Rydberg blockade on a triangulated polyhedron with 20 vertices, at detuning Δ = 1.5

Among 20 atoms, the blockaded pairs are the path 1–2–…–20, 1–3, 1–6, 1–9, 1–10, 2–4, 2–5, 2–6, 3–10, 3–11, 4–11, 4–12, 5–7, 5–12, 5–13, 6–8, 6–9, 7–13, 7–14, 8–14, 8–16, 8–17, 9–17, 10–17, 10–18, 11–18, 11–20, 12–20, 13–15, 13–20, 14–16, 15–19, 15–20, 16–19, 17–19, 18–20. No such pair may be doubly excited. In units of half the Rabi frequency, H = −Σ σˣᵢ − Δk on the allowed configurations, where k counts excited atoms and Δ = 1.5. Bound the lowest energy E₀.

Bounds, including those on Hψ/ψ, ⟨k⟩ and the cliques' levels, are rounded outwards (lower ones down, upper ones up). Widths come from the printed bounds.

Keeping the blockade only inside the cliques {1,9,10}, {2,3,4}, {5,6,7}, {8,16,17}, {11,12,20}, {13,14,15}, {18,19} enlarges the space, which can only lower the energy. Each clique is then a superatom whose drive grows as √size, with lowest level −(1.5 + √(2.25 + 4×3))/2 > −2.638 and −(1.5 + √(2.25 + 4×2))/2 > −2.351, so E₀ ≥ −6×2.638 − 2.351 = −18.179.

Off-diagonal elements are ≤ 0, so E₀ ≥ min Hψ/ψ for any ψ > 0 (Barta). The N(k) configurations with k excitations leave at most F(k) atoms free to be excited. Take ψ = 0.82ᵏ. Then Hψ/ψ (last column) is lowest for an excited set that leaves the most free:
k | N | such a set | its free atoms | F | −k/0.82 − 1.5k − 0.82F ≥
0 | 1 | {} | {1…20} | 20 | −16.4
1 | 20 | {1} | {4,5,7,8,11…20} | 14 | −14.2
2 | 136 | {1,4} | {7,8,13…20} | 10 | −13.64
3 | 372 | {2,7,9} | {11,12,15,16,18,19,20} | 7 | −13.9
4 | 378 | {2,7,9,12} | {15,16,18,19} | 4 | −14.16
5 | 104 | {2,7,9,12,18} | {15,16} | 2 | −15.24
6 | 4 | {2,7,9,12,15,18} | {} | 0 | −16.32
So this ψ gives E₀ ≥ −16.40. From above, ψ = 0.8ᵏ weights the rows by N×0.64ᵏ ≈ 1, 12.8, 55.7, 97.5, 63.4, 11.2, 0.275. The unrounded weights give ⟨k⟩ ≥ 3.009, so E₀ ≤ −(1.5 + 2/0.8)⟨k⟩ ≤ −12.03.

Now let ψ be any function of k. Barta gives E₀ ≥ −14.45 if every ratio r(k) = ψ(k+1)/ψ(k) has F(k)r(k) ≤ 14.45 − 1.5k − k/r(k−1). Rounding each down:
  r(0) = 14.45/20 → 0.722
  r(1) = (14.45 − 1.5 − 1/0.722)/14 → 0.826
  r(2) = (14.45 − 3 − 2/0.826)/10 → 0.902
  r(3) = (14.45 − 4.5 − 3/0.902)/7 → 0.946
  r(4) = (14.45 − 6 − 4/0.946)/4 → 1.055
  r(5) = (14.45 − 7.5 − 5/1.055)/2 → 1.105
and finally 14.45 − 9 − 6/1.105 ≈ 0.020 ≥ 0. This is a tridiagonal eigenproblem with squared off-diagonals (k+1)F(k) = 20, 28, 30, 28, 20, 12. Rayleigh's upper bound replaces F(k) by its mean (k+1)N(k+1)/N(k), giving 20, 2²×136/20 ≈ 27.2, 3²×372/136 ≈ 24.6, 4²×378/372 ≈ 16.3, 5²×104/378 ≈ 6.88, 6²×4/104 ≈ 1.38.

Or each excited atom brings its own factor:
atoms | neighbours | factor | true occupation ≈
1, 4, 14, 19 | 1: {2,3,6,9,10} | 0.71 | 0.02
2, 3, 15, 16 | 2: {1,3,4,5,6} | 0.78 | 0.34
7, 9, 12, 18 | 7: {5,6,8,13,14} | 1.1 | 0.69
5, 6, 8, 10, 11, 13, 17, 20 | 5: {2,4,6,7,12,13} | 0.61 | 0.01
Of the 1015 configurations, none is worse than the first of these three:
  none excited, all free: −4×0.71 − 4×0.78 − 8×0.61 − 4×1.1 ≥ −15.240
  {1,5,11,14,17} excited, none free: −7.5 − 2/0.71 − 3/0.61 ≥ −15.235
  {2,7,9,12,15,18} excited, none free: −9 − 2/0.78 − 4/1.1 ≥ −15.201
So E₀ ≥ −15.240, against −16.40 with one factor.

Barta's and Rayleigh's bounds, each optimized separately, with parameters counted after symmetry and widths relative to the 3.9183 that driving provably gains below −9:
  ψ(k), from the two tridiagonal eigenvalues (6 parameters): [−14.4460, −12.1390], 59%
  a factor per excited atom (4 parameters): [−15.2235, −12.8865], 60%
  × a function of k (9 parameters): [−13.8221, −12.8957], 24%
  × a factor per free atom (13 parameters): [−13.1659, −12.9134], 6.4%
  × second-neighbour pair factors (22 parameters): [−13.0514, −12.9158], 3.5%
  eigenvector (all 1015 configurations): [−12.9184, −12.9183]

Eigenvectors also give E₀ ≥ −11.9072 at Δ = 1.25 and −14.0299 at 1.75. By concavity in Δ, the ground state's ⟨k⟩ lies between 4(12.9183 − 11.9072) = 4.0444 and 4(14.0299 − 12.9183) = 4.4464.